Whole electrons as constraints: singlet PH₂⁺ as the P–H1 bond stretches, (6e, 6o)

The model geometry, chosen for the singlet, is C2v, with these bond lengths in Å: each P–H 1.44. Angle: H1–P–H2 92°. From there P–H1 is set to r = 1.44, 2.9, 3.6 and 4.6 Å, the pieces moving rigidly. At each point H is the Coulomb Hamiltonian of 6 electrons in the 6 active orbitals of a ¹A′ CASSCF/cc-pVDZ solution, with 5 inner orbitals (4 a′, 1 a″) kept full. This finite model is defined by its integrals in double precision, and its lower bounds say nothing about the continuum.

The active orbitals are rotated to diagonalize their Löwdin population on one side of the bond, A (P and H2), assigned to A if that exceeds ½, and made natural within each side. At 4.6 Å, A has orbitals 1, 2, 3, 4 and 5 of these (Cs labels):
1 (a′): σ(P–H2); P 3s 37%, H2 1s 36%
2 (a′): on P; P 3s 51%, P 3p 38%
3 (a′): P 3p
4 (a″): P 3pπ
5 (a′): σ*(P–H2); H2 1s 50%, P 3p 38%
6 (a′): H1 1s

E(r) is H's lowest singlet eigenvalue, in millihartree (mEh) from −341.585 hartree, and the stretching energy is E(4.6 Å) − E(1.44 Å). Do the density-matrix lower bounds share out fractions of an electron, and what does it buy to forbid that?

Energy bounds are rounded outwards (lower ones down, upper ones up). The gaps and percentages that follow come from the printed numbers.

⟨H⟩ is linear in the one- and two-electron density matrices (the moments), so its minimum under conditions that every state obeys is a lower bound, here certified in interval arithmetic. The minimizing moments are called the optimum. With annihilators a, occupations n = a†a and their total N, ⟨B†B⟩ ≥ 0 for any linear combination B of monomials aa (D), a†a† (Q) or a†a (G). For aaa (T1) or a†aa (T2), the three-electron terms cancel in ⟨B†B + BB†⟩ ≥ 0. The moments are spin-invariant, and obey the sum rules ⟨X(N − 6)⟩ = ⟨XS_z⟩ = 0 for X = 1 or a†a.

A count K, meaning a sum of occupations with integer coefficients, has integer eigenvalues, so ⟨(K − j)(K − j − 1)⟩ ≥ 0 for every whole j. This cut is linear in the moments. It says that if ⟨K⟩ has the fractional part f, then K's variance is at least f(1 − f), where G only asks for 0.

Full CI gives a numerically exact trial state Ψ, and a stretching energy of 121.867 mEh. Each lower bound below is followed by its gap to the trial energy, as a share of that. N_A counts the active electrons on A, and is listed by its mean and variance (rounded and uncertified).
r | E ≤ | N_A in Ψ | E ≥ by DQG | its N_A | E ≥ by DQG+T1+T2 | its N_A
1.44 Å | −0.450 | 5.051, 0.394 | −5.09 (3.8%) | 5.050, 0.388 | −0.474 (0.020%) | 5.051, 0.394
2.9 Å | 110.312 | 5.040, 0.067 | 102.17 (6.7%) | 5.038, 0.067 | 110.222 (0.074%) | 5.040, 0.067
3.6 Å | 119.792 | 5.007, 0.011 | 111.73 (6.6%) | 5.007, 0.012 | 119.701 (0.075%) | 5.007, 0.011
4.6 Å | 121.417 | 5.000, 0.001 | 113.47 (6.5%) | 5.001, 0.001 | 121.347 (0.057%) | 5.000, 0.001
At 4.6 Å neither optimum clearly breaks the cut for N_A, but other counts can still be too sharp.

At 4.6 Å, Ψ has the leading weights |221001⟩ 0.956, |201201⟩ 0.026, |021021⟩ 0.0055, |111021⟩ 0.0038 (digits are occupations), and the mean occupations 1.98, 1.94, 1.00, 0.06, 0.03, 1.00. The DQG optimum has 1.97, 1.92, 1.00, 0.07, 0.04, 1.00. A search over coefficients 0 and ±1 now adds, at first one at a time, cuts that are violated by over 0.001 (n with no arrow counts both spins). Each line describes the optimum under the cuts above it, only the first few are shown, and a sum marked ≈ was taken before rounding. From DQG, each line's cut is the best of up to six tried.

From DQG, where E ≥ 113.47:
K = n₂↑ + n₄↑ + n₅↓ + n₆↑ − n₂↓ − n₄↓ − n₅↑ has the mean 0.4997 and the variance 0.2430, below 0.4997×0.5003 = 0.2500 (in Ψ, 0.4998 and 0.2618). Imposing ⟨K(K − 1)⟩ ≥ 0 gives E ≥ 113.54, with 0.9% of the gap closed.
K = n₃ + n₄↑ + n₅↓ − n₅↑ has the mean 1.0344 and the variance 0.0263, below 0.0344×0.9656 = 0.0332 (in Ψ, 1.0284 and 0.0311). Imposing ⟨(K − 1)(K − 2)⟩ ≥ 0 gives E ≥ 113.60, with 1.6% of the gap closed so far.
K = n₁↑ + n₂↑ + n₅↓ has the mean 1.9660 and the variance 0.0303, below 0.9660×0.0340 = 0.0328 (in Ψ, 1.9720 and 0.0285). Imposing ⟨(K − 1)(K − 2)⟩ ≥ 0 gives E ≥ 113.65, with 2.3% of the gap closed so far.
K = n₅↑ + n₆ − n₄↑ − n₅↓ has the mean 0.9653 and the variance 0.0307, below 0.9653×0.0347 = 0.0335 (in Ψ, 0.9716 and 0.0311). Imposing ⟨K(K − 1)⟩ ≥ 0 gives E ≥ 113.68, with 2.6% of the gap closed so far.
K = n₃↑ + n₅↑ − n₅↓ has the mean 0.4998 and the variance 0.2487, below 0.4998×0.5002 = 0.2500 (in Ψ, 0.5002 and 0.2511). Imposing ⟨K(K − 1)⟩ ≥ 0 gives E ≥ 113.72, with 3.1% of the gap closed so far.

At 2.9 Å, the orbitals are 1 [σ(P–H2), a′], 2 [on P, a′], 3 [P 3p, a′], 4 [P 3pπ, a″], 5 [σ*(P–H2), a′] and 6 [H1 1s, a′], with the first 5 on A. Ψ has the leading weights |221001⟩ 0.890, |222000⟩ 0.052, |201201⟩ 0.024, |220002⟩ 0.013, and the mean occupations 1.98, 1.93, 1.04, 0.06, 0.03, 0.96. The DQG optimum has 1.97, 1.92, 1.04, 0.07, 0.04, 0.96.

From DQG, where E ≥ 102.17:
K = n₁↑ + n₂↑ + n₅↑ has the mean 1.9647 and the variance 0.0313, below 0.9647×0.0353 = 0.0341 (in Ψ, 1.9712 and 0.0302). Imposing ⟨(K − 1)(K − 2)⟩ ≥ 0 gives E ≥ 102.21, with 0.5% of the gap closed.
K = n₃↑ + n₅↑ − n₅↓ has the mean 0.5185 and the variance 0.2478, below 0.5185×0.4815 = 0.2497 (in Ψ, 0.5202 and 0.2508). Imposing ⟨K(K − 1)⟩ ≥ 0 gives E ≥ 102.29, with 1.5% of the gap closed so far.

The lower bounds after up to 13 such cuts each (at most 12 a round), with the share of each gap that the cut for N_A alone closes, and that all of them close (– if the search found none violated by over 0.001 at the start, or there was no gap):
r | DQG and cuts | N_A alone | all cuts | DQG+T1+T2 and cuts | N_A alone | all cuts
1.44 Å | −5.09 (3.8%) | – | – | −0.474 (0.020%) | – | –
2.9 Å | 102.30 (6.6%) | – | 1.6% | 110.222 (0.074%) | – | –
3.6 Å | 111.93 (6.5%) | – | 2.5% | 119.701 (0.075%) | – | –
4.6 Å | 113.73 (6.3%) | – | 3.3% | 121.347 (0.057%) | – | –

At 4.6 Å, DQG with cuts (4.3 s, the whole search included) is still looser than DQG+T1+T2 without (0.9 s). In this orbital space the stretching energy is at least 113.47 − (−0.450) = 113.92 mEh by DQG, and at least 121.347 − (−0.450) = 121.797 by DQG+T1+T2.